Bounds on the spin states of ions of spin 1 and 3/2 joined by a ligand at 105°

The cluster has seven orbitals and nine electrons, with model parameters in eV:
- ion A: orbitals d₁ and d₂ at ε = −6.4; U = 5, J = 0.8
- ligand L: orbitals x and y at ε = −6; U = 4, J = 1.2
- ion B: orbitals d₁, d₂ and d₃ at ε = −9.8; U = 5, J = 0.8
Each atom has Σ εᵢnᵢ + U Σ nᵢ↑nᵢ↓, plus Kanamori's (U − 5J/2)nᵢnⱼ − 2J Sᵢ·Sⱼ + J(c†ᵢ↑c†ᵢ↓cⱼ↓cⱼ↑ + h.c.) for each pair of its orbitals. The hopping −t Σσ (c†ᵢσ cⱼσ + h.c.) has t = 0.79 for A(d₁)–L(x); t = −0.79 for B(d₁)–L(x); t = 0.61 for A(d₁)–L(y) and B(d₁)–L(y); t = −0.1 for A(d₁)–B(d₁).

E(S) is this finite model's lowest energy with total spin S, measured from −43.8 eV, the rounded minimum without hopping. Which spin is lowest, and how much of the Hilbert space does a proof need?

Bounds are rounded outwards (lower ones down, upper ones up, after a tiny safety margin that can shift even round values). Differences and percentages come from the printed numbers.

Write n(s) for an atom with n electrons and spin s. The atomic multiplets used below are
- A: 1(1/2) at −6.4; 2(1) at −10.2; 2(0) at −8.6; 3(1/2) at −8.2
- L: 2(1) at −11.6; 2(0) at −9.2 and −6.8; 3(1/2) at −12; 4(0) at −12
- B: 2(1) at −17; 3(3/2) at −21.6; 3(1/2) at −19.2; 4(1) at −19.6; 4(0) at −18

Sort the states of spin S into classes by the multiplet on each atom. If a state's parts have lengths xₖ, then ⟨H⟩ ≥ Σ fₖxₖ² − 2Σ τₖₗxₖxₗ, where fₖ is class k's atomic energy and τₖₗ, for l < k, is the norm of the hopping between two classes. So this comparison matrix's lowest eigenvalue bounds E(S) from below. H also conserves the parity of the electron count in each of {A(d₁), L(x), L(y), B(d₁)}, A(d₂), B(d₂) and B(d₃), so each parity sector can have its own matrix, and E(S) is at least the least of their bounds. Numerically a lowest state lies in (even, odd, odd, odd) for S = 1/2, 3/2 and 5/2. There the matrix has 19 classes for S = 1/2, 14 classes for S = 3/2 and four classes for S = 5/2, of which the table lists the main ones.

class | A L B | f | τ to earlier rows, S = 1/2 | τ to earlier rows, S = 3/2 | τ to earlier rows, S = 5/2 | x² at the bound, S = 5/2 | true weight
1 | 2(1) 4(0) 3(3/2) | 0 | – | – | – | 0.723 | 0.736
2 | 2(0) 4(0) 3(3/2) | 1.6 | no such state | – | no such state | – | –
3 | 2(1) 3(1/2) 4(1) | 2 | 0.998 to 1 | 0.998 to 1 | 0.998 to 1 | 0.129 | 0.124
4 | 3(1/2) 3(1/2) 3(3/2) | 2 | 0.998 to 1, 0.0577 to 3 | 0.998 to 1, 0.998 to 2, 0.100 to 3 | 0.998 to 1, 0.100 to 3 | 0.129 | 0.123
5 | 2(1) 4(0) 3(1/2) | 2.4 | 0.998 to 3 | 0.998 to 3 | no such state | – | –
6 | 2(0) 3(1/2) 4(1) | 3.6 | 0.0817 to 4 | 0.998 to 2, 0.0817 to 4 | no such state | – | –
7 | 2(1) 3(1/2) 4(0) | 3.6 | 0.998 to 5 | 0.998 to 5 | no such state | – | –
8 | 2(0) 4(0) 3(1/2) | 4 | 0.998 to 6 | no such state | no such state | – | –
9 | 3(1/2) 2(1) 4(1) | 4.4 | 0.998 to 3, 0.576 to 4, 0.864 to 6 | 0.998 to 3, 0.998 to 4, 0.864 to 6 | 0.998 to 3, 0.998 to 4 | 0.019 | 0.017
10 | 3(1/2) 3(1/2) 3(1/2) | 4.4 | 0.100 to 3, 0.998 to 5, 0.0577 to 6, 0.100 to 7, 0.998 to 8, 0.998 to 9 | 0.0817 to 3, 0.998 to 5, 0.0577 to 6, 0.100 to 7, 0.815 to 9 | no such state | – | –
11 | 1(1/2) 4(0) 4(1) | 5.8 | 0.115 to 1, 1.22 to 3, 0.0408 to 5, 0.706 to 6, 0.0707 to 8 | 0.0913 to 1, 0.0707 to 2, 1.22 to 3, 0.0817 to 5, 0.706 to 6 | no such state | – | –
12 | 3(1/2) 4(0) 2(1) | 6.6 | 0.115 to 1, 1.15 to 4, 0.0408 to 5, 0.0707 to 8, 0.815 to 10 | 0.0913 to 1, 0.0707 to 2, 1.15 to 4, 0.0817 to 5, 0.815 to 10 | no such state | – | –
13 | 3(1/2) 2(0) 4(1) | 6.8 | 0.864 to 3, 0.815 to 4, 0.499 to 6, 0.576 to 10 | 0.864 to 3, 0.815 to 4, 0.499 to 6, 0.576 to 10 | no such state | – | –
14 | 3(1/2) 2(0) 4(1) | 9.2 | 0.864 to 3, 0.815 to 4, 0.499 to 6, 0.576 to 10 | 0.864 to 3, 0.815 to 4, 0.499 to 6, 0.576 to 10 | no such state | – | –

With their entries unrounded, the whole matrices' lowest eigenvalues are at least −1.1018, −1.2300 and −0.8432. Next, keep all states below a cut in f. Alone they give an upper bound. Keeping their coupling to the rest, whose own block is replaced by floors from its comparison matrix, gives a lower bound. For S = 5/2 the cuts keep 1, 11, 17 and 21 of 21 states. The last row is a verified diagonalization, and the others took 2.2 s in all.

method | E(1/2) | E(3/2) | E(5/2)
classes by charge alone | ≥ −1.749 | ≥ −1.747 | ≥ −0.880
classes by multiplet | ≥ −1.415 | ≥ −1.550 | ≥ −0.880
classes by multiplet and parity | ≥ −1.102 | ≥ −1.230 | ≥ −0.844
cut at 1 eV | [−1.102, 0.001] | [−1.230, 0.001] | [−0.844, 0.001]
cut at 3 eV | [−0.988, −0.728] | [−0.894, −0.731] | [−0.819, −0.735]
cut at 6 eV | [−0.797, −0.756] | [−0.805, −0.781] | [−0.819, −0.818]
cut at 10 eV | [−0.797, −0.796] | [−0.805, −0.804] | [−0.819, −0.818]
all states | [−0.7968, −0.7967] | [−0.8050, −0.8049] | [−0.8181, −0.8180]

For S = 5/2 the multiplet bound in the sector shown misses the last row's upper end by 0.0252 eV, or 3.1% of |E(5/2)|, which measures the gain from hopping. Making the true state's couplings between classes all negative changes nothing, so the slack comes from its parts not attaining the norms and floors. The ground state is a sextet, and the quartet is 13.0 to 13.2 meV higher. Given its upper bound, the rows down to the cut at 6 eV already exclude the other spins shown. Comparing the bounds by multiplet and parity with each other would wrongly favour S = 3/2. Successive intervals from S = 1/2 are in the ratio 1 : 1.60, where a Heisenberg coupling gives 1 : 5/3 and pure double exchange gives equal ones.

With every hopping scaled, the bound by multiplet and parity and a numerical eigenvector give these brackets.

factor | E(1/2) | E(3/2) | E(5/2) | width/|E(5/2)|
0.25 | [−0.0639, −0.0611] | [−0.0649, −0.0612] | [−0.06199, −0.06137] | 1.0%
0.5 | [−0.262, −0.231] | [−0.278, −0.232] | [−0.2393, −0.2348] | 1.9%
1.5 | [−2.492, −1.531] | [−2.681, −1.550] | [−1.635, −1.579] | 3.5%
2 | [−4.200, −2.355] | [−4.335, −2.384] | [−2.518, −2.427] | 3.7%